Bounds on the pair-binding energy of a pentagonal antiprism in the attractive Hubbard model

The 10 sites have one orbital each, and the 20 bonds are 1–2–…–10, 1–3, 1–9, 1–10, 2–4, 2–10, 3–5, 4–6, 5–7, 6–8, 7–9 and 8–10. The Hamiltonian is H = −t Σ hᵢⱼ + U Σ nᵢ↑nᵢ↓, where hᵢⱼ = Σσ (c†ᵢσ cⱼσ + h.c.) hops along a bond. Here t = 1 and U = −2, so energies are in units of t.

E(N) is the lowest energy of this finite lattice model with N electrons and any spin. We bound Δ = E(10) + E(8) − 2E(9).

Bounds are rounded outwards (lower ones down, upper ones up). Differences and percentages come from the printed numbers.

The one-electron levels are −4, −2.236 (twice), 0, 1 (four times) and 2.236 (twice), so nine free electrons leave an open shell, with one in the four orbitals at 1.

energy | N = 8 | N = 9 | N = 10 | second difference
free electrons | −16.944 | −15.944 | −14.944 | 0.000
least interaction energy | −8 | −8 | −10 | −2
best determinant found (upper bounds) | −20.144 | −20.008 | −20.494 | −0.622
Lanczos vector (upper bounds) | −20.649 | −20.492 | −21.170 | −0.835

The Lanczos vectors have spins 0, 1/2 and 0. To prove Δ < 0, a lower bound on E(9) must exceed the mean of its neighbours' upper bounds, −20.9095. For each N we minimize ⟨H⟩ over moments for which ⟨A†B⟩ is a positive semidefinite matrix and ⟨A†(Σnᵢ − N)⟩ = 0, averaging over the 20 permutations of the sites that preserve H, and verify the dual solution in interval arithmetic. For N = 9 every multiplet has a member with total Sᶻ = ½, so that is fixed too. Rung 0 draws A and B from 1, cᵢσ, nᵢ, nᵢ↑nᵢ↓, cᵢ↑cᵢ↓ and the spins Sᵢ, and each later rung adds a family, all together with adjoints, spin-rotated images and i ↔ j.

rung | added | most moments | seconds | E(8) ≥ | E(9) ≥ | E(10) ≥ | Δ ≥ | Δ ≤
0 | – | 53 | 0.2 | −24.945 | −23.945 | −24.945 | −8.906 | 6.071
1 | nᵢ↓cᵢ↑ on the 10 sites | 73 | 0.2 | −21.196 | −21.439 | −22.104 | −2.316 | 1.059
2 | c†ⱼ↓cᵢ↑cᵢ↓ on the 20 bonds | 223 | 0.6 | −21.122 | −21.337 | −22.007 | −2.145 | 0.855
3 | nᵢcⱼ↑ on the 20 bonds | 461 | 1.6 | −20.837 | −20.909 | −21.507 | −1.360 | −0.001
4 | c†ᵢσ cⱼσ′ and cᵢσ cⱼσ′ on the 20 bonds | 679 | 2.3 | −20.833 | −20.908 | −21.499 | −1.348 | −0.003
5 | c†ₖ↓cᵢ↑cᵢ↓ on the 20 pairs i, k two bonds apart | 997 | 4.4 | −20.785 | −20.847 | −21.430 | −1.231 | −0.125
6 | nᵢcₖ↑ on the 20 pairs i, k two bonds apart | 1210 | 10 | −20.748 | −20.777 | −21.361 | −1.125 | −0.265
7 | Sᶻᵢcⱼ↑ + S⁻ᵢcⱼ↓ on the 20 bonds | 1738 | 31 | −20.714 | −20.731 | −21.319 | −1.049 | −0.357

Rung 3 is the first to prove Δ < 0, so no chemical potential makes N = 9 the ground state. Moving one electron between two separate copies that hold 9 each lowers their total energy by 0.357 to 1.049. The last brackets on the three energies are 0.065, 0.239 and 0.149 wide, which makes that on Δ 0.692 wide, or 83% of the trial states' |Δ|.

Rung 7 gives these bounds when it is told less about the sector. With only the mean number fixed, it admits an equal mixture of 8 and 10 electrons, so no list of operators could prove Δ < 0.

rung 7 with | E(8) ≥ | E(9) ≥ | E(10) ≥ | Δ ≥ | Δ ≤
no condition on Sᶻ | −20.714 | −21.059 | −21.319 | −1.049 | 0.299
only ⟨Σnᵢ⟩ = N | −20.716 | −21.063 | −21.321 | −1.053 | 0.307

These are some of the last rung's uncertified moments, with the symmetry-averaged trial states' in brackets.

moment | N = 8 | N = 9 | N = 10
⟨n₁⟩ | 0.800 (0.800) | 0.900 (0.900) | 1.000 (1.000)
Σ⟨nᵢ↑nᵢ↓⟩ | 2.179 (2.119) | 2.713 (2.540) | 3.456 (3.403)

Around other electron numbers, rung 7 gives:

N | E(N) ≥ | E(N) ≤ | Δ ≥ | trial Δ | Δ ≤
5 | −16.164 | −16.135 | – | – | –
6 | −19.060 | −19.049 | 2.228 | 2.293 | 2.315
7 | −19.706 | −19.670 | −0.434 | −0.358 | −0.286
8 | −20.714 | −20.649 | 0.861 | 1.136 | 1.266
9 | −20.731 | −20.492 | −1.049 | −0.835 | −0.357
10 | −21.319 | −21.170 | 0.344 | 0.904 | 1.202
11 | −21.265 | −20.944 | −1.169 | −0.879 | −0.237
12 | −21.738 | −21.597 | 0.310 | 0.949 | 1.231
13 | −21.619 | −21.301 | – | – | –